Bottom of the lowest band, from local energies, in a face-centred cubic lattice with space group Fm3̄m

A particle in the infinite continuum has H = −∇² + V, where

V = −3 C₁ + 0.6 C₂ + 0.8 C₃
C₁ = cos x cos y cos z
C₂ = cos 2x + cos 2y + cos 2z
C₃ = cos 3x cos y cos z + cyclic

Lengths are in units of a/2π and energies of (2πħ/a)²/2m, for a cube of side a. Reciprocal vectors G = (h, j, l) have integer entries that are all even or all odd, and |G|² = h² + j² + l². Bound the least energy E₀, which is measured from V's mean. “+ cyclic” adds the two images, under x → y → z → x, of all the terms before it in its sum.

Bounds are rounded outwards (lower ones down, upper ones up). Percentages come from the printed numbers.

Term by term V ≥ −(3×1 + 0.6×3 + 0.8×3) = −7.2, and subdividing the cell proves V ≥ v = −1.97. To improve on E₀ ≥ −1.97, write H = (∇ + ∇S)†·(∇ + ∇S) + ε, with S real and periodic. Here ε = V + ∇²S − |∇S|² is the local energy of exp(−S). The first term is nonnegative and annihilates exp(−S), so min ε ≤ E₀ ≤ max ε (Barta).

Build S from C₁, C₂ and C₃. Each symmetrized wave C below has −∇²C = tC, so its coefficient in ∇Cᵢ·∇Cⱼ is that in CᵢCⱼ times (tᵢ + tⱼ − t)/2.

wave | t | size at most
C₁ | 3 | 1
C₂ | 4 | 3
C₃ | 11 | 3
C₄ = cos(2x + 2y) + cos(2x − 2y) + cyclic | 8 | 6
C₅ = cos 2x cos 2y cos 2z | 12 | 1
C₆ = cos 4x + cos 4y + cos 4z | 16 | 3
C₇ = cos 3x cos 3y cos z + cyclic | 19 | 3
C₈ = cos 4x cos 2y + cos 4x cos 2z + cyclic | 20 | 6
C₉ = cos 4x cos 2y cos 2z + cyclic | 24 | 3
C₁₀ = cos 5x cos y cos z + cyclic | 27 | 3
C₁₁ = cos(4x + 4y) + cos(4x − 4y) + cyclic | 32 | 6
C₁₂ = cos 6x + cos 6y + cos 6z | 36 | 3
C₁₃ = cos 4x cos 4y cos 2z + cyclic | 36 | 3
C₁₄ = cos 6x cos 2y + cos 6x cos 2z + cyclic | 40 | 6
C₁₅ = cos 6x cos 2y cos 2z + cyclic | 44 | 3

C₁² = 1/8 + (1/8) C₂ + (1/16) C₄ + (1/8) C₅, so |∇C₁|² = 3/8 + (1/8) C₂ − (1/16) C₄ − (3/8) C₅
C₁C₂ = (3/2) C₁ + (1/2) C₃, so ∇C₁·∇C₂ = 3 C₁ − C₃
C₁C₃ = (1/8) C₂ + (1/8) C₄ + (3/8) C₅ + (1/8) C₆ + (1/8) C₈ + (1/8) C₉, so ∇C₁·∇C₃ = (5/8) C₂ + (3/8) C₄ + (3/8) C₅ − (1/8) C₆ − (3/8) C₈ − (5/8) C₉
C₂² = 3/2 + C₄ + (1/2) C₆, so |∇C₂|² = 6 − 2 C₆
C₂C₃ = (3/2) C₁ + C₃ + C₇ + (1/2) C₁₀, so ∇C₂·∇C₃ = 9 C₁ + 2 C₃ − 2 C₇ − 3 C₁₀
C₃² = 3/8 + (1/4) C₂ + (3/16) C₄ + (3/4) C₅ + (1/4) C₈ + (1/2) C₉ + (1/8) C₁₁ + (1/8) C₁₂ + (1/4) C₁₃ + (1/8) C₁₄ + (1/8) C₁₅, so |∇C₃|² = 33/8 + (9/4) C₂ + (21/16) C₄ + (15/4) C₅ + (1/4) C₈ − (1/2) C₉ − (5/8) C₁₁ − (7/8) C₁₂ − (7/4) C₁₃ − (9/8) C₁₄ − (11/8) C₁₅

For S = s₁C₁ + s₂C₂ + s₃C₃, ε has mean −0.375 s₁² − 6 s₂² − 4.125 s₃², and its terms include C₁ times −3 − 3 s₁ − 6 s₁s₂ − 18 s₂s₃, C₂ times 0.6 − 4 s₂ − 0.125 s₁² − 1.25 s₁s₃ − 2.25 s₃² and C₃ times 0.8 − 11 s₃ + 2 s₁s₂ − 4 s₂s₃.

The coefficients −1, 0.15 and 4/55 would make ∇²S cancel V. Tuned for a term-by-term estimate, S = −0.81 C₁ + 0.14 C₂ + 0.049 C₃ gives
ε = −0.373541625 − 0.01308 C₁ + 0.00219775 C₂ + 0.00676 C₃ + 0.0676224375 C₄ + 0.26680125 C₅ + 0.0292775 C₆ + 0.02744 C₇ − 0.03036775 C₈ − 0.048412 C₉ + 0.04116 C₁₀ + 0.001500625 C₁₁ + 0.002100875 C₁₂ + 0.00420175 C₁₃ + 0.002701125 C₁₄ + 0.003301375 C₁₅.
The waves add up to at most 1.3876 in size, so E₀ ≥ −1.762.

Tuned for the true minimum, S = −0.64 C₁ + 0.11 C₂ + 0.064 C₃ gives
ε = −0.243096 − 0.78432 C₁ + 0.150784 C₂ − 0.07296 C₃ + 0.050944 C₄ + 0.16896 C₅ + 0.01396 C₆ + 0.02816 C₇ − 0.031744 C₈ − 0.049152 C₉ + 0.04224 C₁₀ + 0.00256 C₁₁ + 0.003584 C₁₂ + 0.007168 C₁₃ + 0.004608 C₁₄ + 0.005632 C₁₅.
At (π/2, π/2, π/2), ε ≈ −0.480, and subdivision proves −0.502 ≤ ε ≤ 1.28 everywhere.

Since min ε is concave in S, it can be maximized numerically, and then proved by subdivision. The listed waves join S in order of their terms' sizes in the last ε above. The shortfall is measured from the upper end of −0.3637 ≤ E₀ ≤ −0.3636, which Ritz's method and a Schur complement give in 863 fully symmetric functions (the ground state is positive, so it has that symmetry).

waves in S | rounded coefficients of C₁, C₂, C₃ | E₀ ≥ | relative shortfall | time
C₁, C₂ and C₃ | −0.64, 0.11, 0.065 | −0.497 | 37% | 4.7 s
+ C₄, C₈ | −0.72, 0.13, 0.057 | −0.488 | 34% | 0.5 s
+ C₅, C₉, C₁₀ | −0.77, 0.13, 0.054 | −0.412 | 13% | 0.7 s
+ C₆, C₇, C₁₁, C₁₂, C₁₃, C₁₄, C₁₅ | −0.79, 0.14, 0.050 | −0.377 | 3.7% | 0.9 s

The dual of the first row minimizes the energy over densities subject only to the uncertainty relation ⟨−∇²⟩ ≥ (9/4) ⟨C₁⟩²/⟨3/8 + (1/8) C₂ − (1/16) C₄ − (3/8) C₅⟩ and those for other mixtures of C₁, C₂ and C₃. These means are uncertified:

mean of | relaxed density | ground state
C₁ | 0.15 | 0.13
C₂ | −0.29 | −0.24
C₃ | −0.19 | −0.08
−∇² | 0.28 | 0.24

Second-order perturbation theory gives −3²×(1/8)/3 − 0.6²×(3/2)/4 − 0.8²×(3/8)/11 ≈ −0.5318, which is provably too low, by about 46% of |E₀|.